Two-dimensional H at the focus of a parabola and in an electric field of 0.04, odd in x: a lower bound from the local energy, built term by term

An electron moves in the xz plane at distance r from a nucleus of charge 1 fixed at the origin. An electric field of 0.04 is parallel to z. A hard wall confines it to r − z ≤ 15. E is the lowest level that is odd in x. In atomic units
  H = −∇²/2 + V, with V = z/25 − 1/r.
A large variational calculation gives E ≈ −0.245692 (computed). The task is to prove a lower bound without a basis set.

The configurations are |z| ≤ r with r − z ≤ 15. The lowest state is unique and has no nodes beyond those that its symmetry forces, so it is χ times a function of r and z, where χ = x. As ∇²χ = 0, ∇²(χf) = χΔf, where Δf = ∇²f + 2∇χ·∇f/χ. Then
  |∇r|² = 1, |∇z|² = 1, ∇r·∇z = z/r, Δr = 3/r, Δz = 0.

The local energy of φ = χ exp(−S) is
  W = Hφ/φ = V + ΔS/2 − |∇S|²/2.
For any state ψ of this form, integration by parts gives ⟨ψ|H − W|ψ⟩ = ∫|∇ψ − ψ∇φ/φ|²/2 ≥ 0, so E ≥ inf W (Barta's inequality). Here S must be finite inside the region. It may have cusps, but no kink across a line, which would add a delta function to W. W is concave in the coefficients of S, so optimizing them is a convex problem with one constraint for each configuration, and only a few constraints are active. Adding a multiple of f to S changes W at the rate Δf/2 − ∇S·∇f. It can raise the best bound by at most its coefficient times the sum of these rates, weighted by the active constraints' Lagrange multipliers. Limits are for ε → 0⁺. Where W diverges, the constraint is that its leading coefficient is not negative, and the rates are those of that coefficient. The rates use the printed coefficients. Multipliers and optimized values are only computed. The multipliers add up to 1, apart from those where W diverges, and negligible ones are left out. “Proved” means that W ≥ the bound, with its denominators cleared, was verified rigorously for all configurations by Bernstein subdivision. Proved bounds are rounded down, and the gaps and their percentages come from the bounds and E as printed.

Start with S = αr + βz + γ ln(15 − r + z), for which
  W = (3α − 2)/(2r) + z/25 − 3γ/(2r(15 − r + z)) − γ/(15 − r + z)² + γz/(r(15 − r + z)²) − (α − γ/(15 − r + z))²/2 − (β + γ/(15 − r + z))²/2 − z(α − γ/(15 − r + z))(β + γ/(15 − r + z))/r.
With γ = −0.2, β = 0.24 and α = 0.67, E ≥ −0.351 is proved, which leaves a gap of 0.11 to the computed E.
At the optimum, the active constraints are:
  (1) r = 7.07, z = −5.43 (at 140° to +z): multiplier 0.68
  (2) r = 0.83, z = 0.83 (along +z): multiplier 0.32
Constraint (2) lies on r = ℓ, z = ℓ for some ℓ, where
  W = (15α − γ − 10)/(10ℓ) − (α + β)²/2 + ℓ/25.

Each new term comes from a scan of simple ones, with constants sized from the variational wave function. Every candidate in turn is added, with all the coefficients roughly optimized, and one is picked by how much of the gap it closes, with a penalty for a long Δf. The other candidates shown are sampled afterwards, favouring those that gain, but leaving out any that beat it or nearly tie. Pairs of the candidates shown are tried too, though some may be skipped. A pair is kept only if it looks clearly better than those tried that include the term picked and have no tiny coefficient. The search also tries dropping a term that it added earlier, or changing any constant in it. These tries are reported only when they are adopted.

Round 1. About 50 candidates are tried for a term δf, including these:
  f = (r − z)²/(10 + r), Δf = 5(200 + 26r + 14z + r² + rz)(r − z)/(r(10 + r)³).
  f = z/(10 + r), Δf = 2z/(10 + r)³ − 5z/(r(10 + r)²).
  f = ln(20 + r − z), Δf = 3/(r(20 + r − z)) − 2/(20 + r − z)² + 2z/(r(20 + r − z)²).
  f = 1/(5 + r + z), Δf = −3/(r(5 + r + z)²) + 4/(5 + r + z)³ + 4z/(r(5 + r + z)³).
With all the coefficients optimized again:
  f | rates at (1), (2) | weighted sum | best δ | bound
  (r − z)²/(10 + r) | −0.91, 0 | −0.62 | −0.22 | −0.263
  z/(10 + r) | 0.018, −0.098 | −0.019 | −5.5 | −0.290
  ln(20 + r − z) | −0.027, 0.090 | 0.010 | 14 | −0.259
  1/(5 + r + z) | 0.0016, 0.014 | 0.0056 | 1.0 | −0.342
Keep ln(20 + r − z), so that S = αr + βz + γ ln(15 − r + z) + δ ln(20 + r − z).
With δ = 14, γ = −1, β = 0.87 and α = −0.06, E ≥ −0.2591 is proved, which leaves a gap of 0.013.
At the optimum, the active constraints are:
  (1) r = 1.81, z = 0.03 (at 89° to +z): multiplier 0.52
  (2) r = 5.5, z = −3.7 (at 132° to +z): multiplier 0.48
  (3) r = 7.5, z = 2ε − 7.5 (at the wall, along −z): ε²W → −γ²/2 − γ/2, multiplier 0.02

Round 2. About 50 candidates are tried for a term ηf, including these:
  f = ln(2 + z²), Δf = 2/(2 + z²) − 4z²/(2 + z²)².
  f = r² − z², Δf = 6.
  f = z/(10 + r).
  f = 1/(2 + r − z), Δf = −3/(r(2 + r − z)²) + 4/(2 + r − z)³ − 4z/(r(2 + r − z)³).
  f = (r − z)³, Δf = 21r + 21z²/r − 42z.
  f = r², Δf = 8. It makes ε²W → −2η² at r = 1/ε, z = 1/ε, so η = 0.
  f = z/(1 + r), Δf = 2z/(1 + r)³ − 5z/(r(1 + r)²).
With all the coefficients optimized again:
  f | rates at (1), (2), (3) | weighted sum | best η | bound
  ln(2 + z²) | 0.49, −0.13, 0 | 0.19 | 0.012 | −0.2571
  r² − z² | 0.62, −0.56, 0 | 0.054 | no gain (meaning under about 1% of what is left to gain)
  z/(10 + r) | −0.014, 0.011, 0 | −0.002 | −2.7 | −0.2532
  1/(2 + r − z) | 0.013, 0.0052, 0 | 0.0093 | 0.092 | −0.2578
  (r − z)³ | 14, 2.8, 0 | 8.6 | 0.000049 | −0.2584
  z/(1 + r) | −0.059, 0.015, 0 | −0.023 | −0.077 | −0.2569
Keep z/(10 + r), so that S = αr + βz + γ ln(15 − r + z) + δ ln(20 + r − z) + ηz/(10 + r).
With η = −2.7, δ = 9, γ = −1, β = 0.893 and α = 0.165, E ≥ −0.2534 is proved, which leaves a gap of 0.0077.
At the optimum, the active constraints are:
  (1) r = 6.1, z = −3.1 (at 121° to +z): multiplier 0.58
  (2) r = 1.99, z = 0.17 (at 85° to +z): multiplier 0.33
  (3) r = 0.85, z = −0.85 (along −z): multiplier 0.09
  (4) r = 7.5, z = 2ε − 7.5 (at the wall, along −z): ε²W → −γ²/2 − γ/2, multiplier 0.023
Constraint (3) lies on r = ℓ, z = −ℓ for some ℓ, where
  W = (3α − 2)/(2ℓ) − ℓ/25 + 5η/(2(10 + ℓ)²) − ηℓ/(10 + ℓ)³ − 3γ/(2ℓ(15 − 2ℓ)) − 2γ/(15 − 2ℓ)² + 3δ/(2ℓ(20 + 2ℓ)) − 2δ/(20 + 2ℓ)² − (α − β − η/(10 + ℓ) + ηℓ/(10 + ℓ)² − 2γ/(15 − 2ℓ) + 2δ/(20 + 2ℓ))²/2.

Round 3. About 45 candidates are tried for a term ζf, including these:
  f = ln(30 + r² − z²), Δf = 6/(30 + r² − z²) − 4r²/(30 + r² − z²)² + 4z²/(30 + r² − z²)².
  f = z/(1 + r).
  f = ln(10 + r² − z²), Δf = 6/(10 + r² − z²) − 4r²/(10 + r² − z²)² + 4z²/(10 + r² − z²)².
  f = z/(3 + r), Δf = 2z/(3 + r)³ − 5z/(r(3 + r)²).
With all the coefficients optimized again:
  f | rates at (1), (2), (3), (4) | weighted sum | best ζ | bound
  ln(30 + r² − z²) | −0.061, 0.0051, 0.1, 0 | −0.025 | −0.058 | −0.2521
  z/(1 + r) | −0.0041, −0.084, 0.74, 0 | 0.037 | 0.076 | −0.2520
  ln(10 + r² − z²) | −0.11, −0.011, 0.3, 0 | −0.040 | −0.022 | −0.2525
  z/(3 + r) | 0.00029, −0.050, 0.25, 0 | 0.0062 | 0.60 | −0.2514
Keep z/(3 + r), so that S = αr + βz + γ ln(15 − r + z) + δ ln(20 + r − z) + ηz/(10 + r) + ζz/(3 + r).
With ζ = 0.6, η = −6.6, δ = 8, γ = −1, β = 1.05 and α = 0.21, E ≥ −0.2516 is proved, which leaves a gap of 0.0059.
At the optimum, the active constraints are:
  (1) r = 6.32, z = −2.56 (at 114° to +z): multiplier 0.622
  (2) r = 1.41, z = −0.35 (at 104° to +z): multiplier 0.3
  (3) r = 4, z = −4 (along −z): multiplier 0.07
  (4) r = 0.4, z = 0.4 (along +z): multiplier 0.008
  (5) r = 7.5, z = 2ε − 7.5 (at the wall, along −z): ε²W → −γ²/2 − γ/2, multiplier 0.028

Round 4. About 45 candidates are tried for a term κf, including these:
  f = r² − z².
  f = (r − z)⁴, Δf = 36(r − z)³/r.
  f = (r − z)³.
  f = r²/(10 + r), Δf = 8/(10 + r) − 7r/(10 + r)² + 2r²/(10 + r)³.
  f = (r − z)²/(1 + r), Δf = (10 + 13r + 7z + 5r² + 5rz)(r − z)/(r(1 + r)³).
  f = z²/(3 + r)², Δf = 2/(3 + r)² − 14z²/(r(3 + r)³) + 6z²/(3 + r)⁴.
With all the coefficients optimized again:
  f | rates at (1), (2), (3), (4), (5) | weighted sum | best κ | bound
  r² − z² | −3.4, 1.3, 3, 3, 0 | −1.5 | −0.00057 | −0.2509
  (r − z)⁴ | 680, 56, 1000, 0, 0 | 510 | 0.0000082 | −0.2490
  (r − z)³ | 20, 17, 46, 0, 0 | 21 | 0.00014 | −0.2499
  r²/(10 + r) | −0.14, 0.17, 0.065, 0.31, 0 | −0.029 | −0.031 | −0.2509
  (r − z)²/(1 + r) | −0.067, 0.93, −0.95, 0, 0 | 0.17 | 0.0046 | −0.2507
  z²/(3 + r)² | 0.015, 0.047, −0.063, −0.030, 0 | 0.019 | 0.036 | −0.2508
Keep (r − z)⁴, so that S = αr + βz + γ ln(15 − r + z) + δ ln(20 + r − z) + ηz/(10 + r) + ζz/(3 + r) + κ(r − z)⁴.
With κ = 0.000008, ζ = 0.8, η = −7.5, δ = 8, γ = −1, β = 1.08 and α = 0.2157, E ≥ −0.2492 is proved, which leaves a gap of 0.0035.
At the optimum, the active constraints are:
  (1) r = 1.95, z = −0.61 (at 108° to +z): multiplier 0.61
  (2) r = 7.79, z = −2.53 (at 109° to +z): multiplier 0.37
  (3) r = 0.5, z = 0.5 (along +z): multiplier 0.02
  (4) r = 7.5, z = 2ε − 7.5 (at the wall, along −z): ε²W → −γ²/2 − γ/2, multiplier 0.011

Round 5. About 40 candidates are tried for a term νf, including these:
  f = ln(5 + r + z), Δf = 3/(r(5 + r + z)) − 2/(5 + r + z)² − 2z/(r(5 + r + z)²).
  f = ln(5 + r²), Δf = 8/(5 + r²) − 4r²/(5 + r²)².
  f = 1/(5 + r − z), Δf = −3/(r(5 + r − z)²) + 4/(5 + r − z)³ − 4z/(r(5 + r − z)³).
  f = z²/(20 + r²), Δf = 2/(20 + r²) − 16z²/(20 + r²)² + 8r²z²/(20 + r²)³.
  f = ln(30 + r² − z²).
  f = (r − z)²/(3 + r), Δf = (90 + 39r + 21z + 5r² + 5rz)(r − z)/(r(3 + r)³).
One more from the sample is left out, because its weighted sum of rates is unreliable.
With all the coefficients optimized again:
  f | rates at (1), (2), (3), (4) | weighted sum | best ν | bound
  ln(5 + r + z) | 0.016, −0.047, 0.17, 0 | −0.0042 | −0.21 | −0.2483
  ln(5 + r²) | 0.098, −0.11, 0.59, 0 | 0.031 | 0.032 | −0.2484
  1/(5 + r − z) | 0.0032, 0.0025, −0.12, 0 | 0.00048 | 1.4 | −0.2483
  z²/(20 + r²) | 0.038, 0.017, 0.0050, 0 | 0.030 | 0.041 | −0.2482
  ln(30 + r² − z²) | 0.016, −0.093, 0.1, 0 | −0.023 | −0.020 | −0.2487
  (r − z)²/(3 + r) | 0.43, −0.33, 0, 0 | 0.14 | 0.012 | −0.2479
Keep (r − z)²/(3 + r), so that S = αr + βz + γ ln(15 − r + z) + δ ln(20 + r − z) + ηz/(10 + r) + ζz/(3 + r) + κ(r − z)⁴ + ν(r − z)²/(3 + r).
With ν = 0.012, κ = 0.000009, ζ = 0.53, η = −6.1, δ = 9, γ = −1, β = 1.0744 and α = 0.1597, E ≥ −0.248 is proved, which leaves a gap of 0.0023.
At the optimum, the active constraints are:
  (1) r = 1.83, z = −0.27 (at 98° to +z): multiplier 0.56
  (2) r = 4.4, z = −4.4 (along −z): multiplier 0.24
  (3) r = 3.8, z = 2.4 (at 51° to +z): multiplier 0.11
  (4) r = 7.8, z = −3.8 (at 119° to +z): multiplier 0.09
  (5) r = 7.5, z = 2ε − 7.5 (at the wall, along −z): ε²W → −γ²/2 − γ/2, multiplier 0.0095

Round 6. About 40 candidates are tried for a term τf, including these:
  f = (r − z)²/(1 + r).
  f = ln(30 + r² − z²).
  f = ln(20 + r²), Δf = 8/(20 + r²) − 4r²/(20 + r²)².
  f = z²/(20 + r²).
  f = z/(1 + r).
  f = z³/(10 + r)³, Δf = 6z/(10 + r)³ − 27z³/(r(10 + r)⁴) + 12z³/(10 + r)⁵.
  f = ln(20 + z²), Δf = 2/(20 + z²) − 4z²/(20 + z²)².
With all the coefficients optimized again:
  f | rates at (1), (2), (3), (4), (5) | weighted sum | best τ | bound
  (r − z)²/(1 + r) | 0.703, −1.26, 0.288, −1.01, 0 | 0.032 | no gain
  ln(30 + r² − z²) | 0.015, 0.1, −0.018, −0.094, 0 | 0.022 | 0.033 | −0.24763
  ln(20 + r²) | 0.062, −0.0099, −0.094, −0.10, 0 | 0.013 | 0.073 | −0.24746
  z²/(20 + r²) | 0.044, −0.094, −0.062, 0.0021, 0 | −0.0046 | −0.061 | −0.24771
  z/(1 + r) | −0.0142, 0.0711, −0.0963, 0.00412, 0 | −0.0011 | −0.10 | −0.24783
  z³/(10 + r)³ | −0.00049, 0.0061, −0.0018, −0.00051, 0 | 0.00095 | 0.32 | −0.24773
  ln(20 + z²) | 0.052, −0.086, −0.10, −0.050, 0 | −0.0070 | −0.029 | −0.24773
Keep ln(20 + r²), so that S = αr + βz + γ ln(15 − r + z) + δ ln(20 + r − z) + ηz/(10 + r) + ζz/(3 + r) + κ(r − z)⁴ + ν(r − z)²/(3 + r) + τ ln(20 + r²).
With τ = 0.07, ν = 0.015, κ = 0.00001, ζ = 0.45, η = −5.48, δ = 10.26, γ = −1, β = 1.0959 and α = 0.09, E ≥ −0.2475 is proved, which leaves a gap of 0.0018.

In all, S = 0.09r + 1.0959z − ln(15 − r + z) + 10.26 ln(20 + r − z) − 5.48z/(10 + r) + 0.45z/(3 + r) + 0.00001(r − z)⁴ + 0.015(r − z)²/(3 + r) + 0.07 ln(20 + r²)
gives E ≥ −0.2475. The gap is 1.7% of the first one. Optimized, all the terms give −0.24746, and leaving out one that was added earlier would give:
  without ln(20 + r − z): −0.2592
  without z/(10 + r): −0.2511
  without z/(3 + r): −0.2494
  without (r − z)⁴: −0.2508
  without (r − z)²/(3 + r): −0.2485